Ground state of 16 particles with the Coulomb repulsion 1/r in a 3D harmonic trap

16 identical classical particles move in 3 dimensions, each with the energy U = ρ²/2 at distance ρ from the centre. Each of the 120 pairs adds v = 1/r, with r the straight-line distance. Enclose the lowest energy E₀ over all configurations.

Bounds, including the cost of any other n, are rounded outwards (lower ones down, upper ones up). Gaps come from the printed bounds.

The tangent in r² at r = 2.52 gives v ≥ 0.59523 − 0.031245r² (rounded outwards). As Σ_pairs r² ≤ 16 Σρ², each particle is left with U − 0.49992ρ² ≥ 0, and E₀ ≥ 71.42.

The best of 600 numerical descents (point group D3), with its particles grouped by ρ, and with distances and energies from the unrounded positions:
particles | ρ | nearest r | ΣU | Σv within
1 | 0 | 1.842 | 0 | 0
15 | 1.84 to 1.86 | 1.55 to 1.74 | 25.794 | 43.499
Pairs between rows add 8.089. The total, verified and rounded up, gives E₀ ≤ 77.382.

Let K(x, x′) = Σ_m K_m(ρ, ρ′) P_m(cos γ), with Legendre polynomials of the angle γ at the centre. If each K_m is a positive semidefinite form in a few functions of ρ, then Σ_ij K, with i = j included, is a sum of squares. Subtracting it and sharing the one-body terms among the pairs gives E₀ ≥ 120 min [v − 2K(x, x′) + W(x) + W(x′)] with W = [U − K(x, x)]/15. With functions adapted to the trial configuration above, a semidefinite program picks K at sampled positions, and the minimum is then bounded rigorously on small cells, and far out by the growth of U. Its dual, the relaxed optimum, is a pair distribution that no configuration need have. The table gives its (uncertified) particle count and mean ρ in zones cut midway between the rows above. Gaps are relative to 16a|v′(a)| = 9.70, with a = 1.65 the median nearest distance.
functions for m = 0, 1, … | relaxed optimum | lower bound | gap | seconds
3 1 1 | 0.57 at 0.36, 15.43 at 1.74 | 74.25 | 32% | 5.9
4 2 1 1 1 | 0.04 at 0.62, 15.96 at 1.73 | 76.538 | 8.7% | 5.4
4 3 2 2 1 1 1 | 0.97 at 0.03, 15.03 at 1.85 | 77.313 | 0.71% | 7.8
5 4 3 3 2 2 1 1 | 1 at 0.02, 15 at 1.85 | 77.318 | 0.66% | 9.4
6 4 4 3 3 2 2 1 1 1 1 0 1 | 1 at ≈0, 15 at 1.85 | 77.331 | 0.53% | 8.8

A harmonic costs nothing on a thin shell where its own sum vanishes. On the trial's largest row, the unrounded angles give Σ_ij P_m(cos γ) = 0, 0.02, 0.09, 0.45, 3×10⁻⁵, 22.56, 58.49, 5.95, 2.2, 6.36, 9.42, 16.82 for m = 1 to 12. Of the best kernel's gap of 0.051 (with shares from unrounded values), 35% is the trial's Σ_ij K, led by m = 4 (19%), m = 3 (9%) and m = 2 (4%). Passing from sampled positions to whole cells loses 4%, and the rest is pairs above the minimum.

The number n of particles with ρ < 0.9375 is 1 in the trial and 1 in the best kernel's relaxed optimum. Once n is fixed, pairs with two, one or no particles there can have separate minima. For n = 1 a new kernel gives 15 × 0.648455 + 105 × 0.643855 ≥ 77.331. One more kernel is made for n = 0 and one for n = 2 to 16 together (27 s in all), and each n takes the best bound from any kernel, the earlier ones included:
n | E, at least
0 | 77.479
1 | 77.331
2 | 77.509
3 | 77.700
4 to 16 | 77.882
Every ground state thus has n = 1, and any other n costs at least 0.097 more. In all, 77.331 ≤ E₀ ≤ 77.382, a gap of 0.53% against the tangent's 61%.